Temple and Lehmann bounds for a sum of two powers in the p wave

In the continuum in three dimensions, H = −∇² + V(r) (ħ = 1, mass ½), with V(r) = r² + 0.2√r. Bound the lowest level E with ℓ = 1, using N-term polynomials in r times r² e^(−1.75r) or in r² times r² e^(−0.5r²) as reduced radial functions. Errors are relative to the kinetic energy.

Bounds are rounded outwards (lower ones down, upper ones up), and Temple's parameter ρ is rounded down. Errors and the gap come from the printed numbers.

Temple's bound, E ≥ ⟨H⟩ − σ²/(ρ − ⟨H⟩) with σ² = ⟨H²⟩ − ⟨H⟩², follows from (H − E)(H − ρ) ≥ 0. It needs a ρ above ⟨H⟩ and no higher than the rest of this sector's spectrum. Interval arithmetic shows V ≥ r². That harmonic potential, a constant plus b²r² with b = 1, adds b(4n + 5) to that constant for n nodes. It therefore has its second level at 1·9 ≈ 9.000, so take ρ = 9. For reference, node counting gives 5.24159609 < E < 5.24159610, with a kinetic energy near 2.53. The tables give the N-term Ritz upper bound, that state's variance and Temple bound, and Lehmann's lower bound. Brackets give errors from the middle of the node count's interval.

For u = r² e^(−1.75r), Hu/u = 7/r − 3.0625 + 0.2√r + r². ⟨1/r⟩ = 7/8 = 0.875, ⟨√r⟩ = 45√14 √π/256 ≈ 1.16577 and ⟨r²⟩ = 120/49 ≈ 2.44898, so ⟨H⟩ ≈ 5.74463. The square is 49/r² − 42.875/r + 2.8/√r + 9.37890625 − 1.225√r + 14.04r − 6.125r² + 0.4r^(5/2) + r⁴, so ⟨H²⟩ ≈ 50.021 − 37.516 + 2.539 + 9.379 − 1.428 + 20.057 − 15.000 + 1.361 + 11.195 ≈ 40.608 and σ² ≈ 7.607. Temple subtracts 7.607/3.255 ≈ 2.337.
With u normalized and ru added, the matrices of 1, H and H² are S ≈ [[1, 1.42857], [1.42857, 2.44898]], H ≈ [[5.74463, 7.88934], [7.88934, 15.3758]] and G ≈ [[40.6082, 46.3083], [46.3083, 114.562]]. From the unrounded entries, Ritz's equation is λ² − 16.9130λ + 63.9116 ≈ 0. Lehmann's bound, the best Temple bound in the span, is the root below ρ of det(G − ρH − λ(H − ρS)), here λ² − 31.4856λ + 115.913 ≈ 0.
N | Ritz | its σ² | its Temple bound | Lehmann
1 | 5.75 (20%) | 7.61 | 3.40 (73%) | 3.40 (73%)
2 | 5.70 (18%) | 5.80 | 3.94 (51%) | 4.25 (39%)
3 | 5.316 (2.9%) | 1.25 | 4.97 (11%) | 5.09 (6.0%)
4 | 5.281 (1.6%) | 1.32 | 4.92 (13%) | 5.11 (5.2%)
6 | 5.2463 (0.19%) | 0.161 | 5.203 (1.5%) | 5.224 (0.70%)
8 | 5.2434 (0.071%) | 0.100 | 5.216 (1.0%) | 5.2318 (0.39%)
At N = 8 (50 ms), the Ritz state's innermost 1% of probability carries 51% of σ², and its outermost 1% carries 35%.

For u = r² e^(−0.5r²), Hu/u = 5 + 0.2√r. ⟨√r⟩ ≈ 1.20989284, so ⟨H⟩ ≈ 5.24197857. The square is 25 + 2√r + 0.04r, so ⟨H²⟩ ≈ 25.0000000 + 2.4197857 + 0.0601802 ≈ 27.4799659 and σ² ≈ 0.0016266. Temple subtracts 0.0016266/3.7580 ≈ 0.0004328.
Adding r²u gives S ≈ [[1, 2.5], [2.5, 8.75]], H ≈ [[5.24198, 13.1654], [13.1654, 56.2454]] and G ≈ [[27.48, 69.5769], [69.5769, 391.081]]. From the unrounded entries, Ritz's equation is λ² − 14.5142045λ + 48.6033456 ≈ 0. Lehmann's is λ² − 14.5238834λ + 48.6538910 ≈ 0.
N | Ritz | its σ² | its Temple bound | Lehmann
1 | 5.241979 (0.015%) | 0.00163 | 5.241545 (0.0020%) | 5.241545 (0.0020%)
2 | 5.2416154 (0.00076%) | 0.000175 | 5.241568 (0.0011%) | 5.241568 (0.0011%)
3 | 5.24159952 (0.00014%) | 0.0000484 | 5.2415866 (0.00038%) | 5.2415866 (0.00038%)
4 | 5.24159712 (0.000041%) | 0.0000197 | 5.2415918 (0.00017%) | 5.2415918 (0.00017%)
6 | 5.24159629 (7.7×10⁻⁶%) | 5.62×10⁻⁶ | 5.2415947 (0.000055%) | 5.2415947 (0.000055%)
At N = 6 (50 ms), the Ritz state's innermost 1% of probability carries 50% of σ², and its outermost 1% carries 14%. The node count's ρ = 9.27 would take Lehmann's bound to 5.2415948 (0.000051%).

With ρ = 9, the tables give at best 5.2415947 ≤ E ≤ 5.24159629, a gap of 0.000063%.